Two unequal rooms joined by one door

The hard box 0 < x < 6, 0 < y < 6 has a thin hard wall at x = 4, open for 0 < y < 3. Bound the lowest levels of the continuum −∇².

Bounds, including those on the lowest level's shift, are rounded outwards (lower ones down, upper ones up). Gaps, percentages and the shift come from the printed numbers.

Without the wall, the first levels are π²/18 = 0.5483 and 5π²/36 = 1.371. With the door shut, the first is 13π²/144 = 0.8910. At energy E, the mode sin qy with q = mπ/6 has κ = √(q² − E), and with unit value at the wall and zero at both ends, its slope drops there by D = κ(coth 4κ + coth 2κ).

Weinstein's method lowers the levels by relaxing ψ = 0 on the wall to the single condition ∫gψ dy = 0. Take g = 6 on (3, 3.25) and 1 on (3.25, 6), so that G = ∫g sin qy dy = [6 cos(3q) − 5 cos(13q/4) − cos(6q)]/q. At E = 0.767:

m | κ | D | G | G²/D ≤
1 | 0.7020i | −1.908 | 3.156 | −5.220
2 | 0.5741 | 1.2884 | −2.07255 | 3.334
3 | 1.304 | 2.622 | −0.581 | 0.129
4 | 1.9025 | 3.807 | 0.320 | 0.027
5 | 2.4672 | 4.935 | 1.545 | 0.484
6 | 3.017 | 6.034 | −1.103 | 0.202
7 | 3.559 | 7.118 | −0.8094 | 0.093
8 | 4.096 | 8.192 | 0.597 | 0.044
9 | 4.6303 | 9.261 | 1.192 | 0.154
10 | 5.162 | 10.32 | −1.090 | 0.116

The later terms add at most 0.606, for a total of at most −0.031. A negative total means that the constraint removes the one level below E, so λ₁ ≥ 0.767. From above, let ψ solve −∇²ψ = Eψ in each room. Across the door it is piecewise linear, with 0 at the ends and 6 at 1.5 and 5 at 2.5. Its transform is F = [5 sin(3q/2) + 9 sin(5q/2) − 10 sin(3q)]/q². At E = 0.789:

m | κ | D | F | F²D ≤
1 | 0.717527i | −2.4797 | 8.1299 | −163.8
2 | 0.5546 | 1.258 | 8.663 | 94.5
3 | 1.2955 | 2.606 | 2.907 | 22.1
4 | 1.8967 | 3.795 | −1.777 | 12.0
5 | 2.463 | 4.926 | −1.635 | 13.2
6 | 3.0134 | 6.027 | 0.405 | 1.0
7 | 3.556 | 7.112 | 0.655 | 3.1
8 | 4.0935 | 8.187 | −0.444 | 1.7
9 | 4.628 | 9.256 | −0.578 | 3.1
10 | 5.160 | 10.32 | 0.347 | 1.3

The later terms add at most 11.6, for a total of at most −0.2. This has the sign of ∫|∇ψ|² − Eψ², so λ₁ ≤ 0.789. With several functions of each kind the sums become matrices, whose negative eigenvalues count the levels. The first row below starts afresh, with a constant g on each piece of wall and a single hat function in each door, and later rows subdivide these, most finely near the wall's tips.

functions g, ψ | λ₁ | λ₂ | λ₃ | λ₄ | λ₁'s gap/shift | time
1, 1 | 0.724 to 0.812 | 1.37 to 1.49 | 1.83 to 1.96 | 2.671 to 2.742 | 79% | 60 ms
4, 3 | 0.7759 to 0.7853 | 1.437 to 1.457 | 1.898 to 1.914 | 2.741 to 2.742 | 8.5% | 80 ms
8, 7 | 0.7789 to 0.7812 | 1.442 to 1.446 | 1.903 to 1.908 | 2.741 to 2.742 | 2.1% | 0.1 s
16, 15 | 0.77988 to 0.78008 | 1.443 to 1.444 | 1.905 to 1.906 | 2.741 to 2.742 | 0.18% | 0.2 s

The shift of λ₁ from the shut room is 0.1109 to 0.1112, and the table divides by the first. That is 32% of what removing the wall would give, with 50% of it open.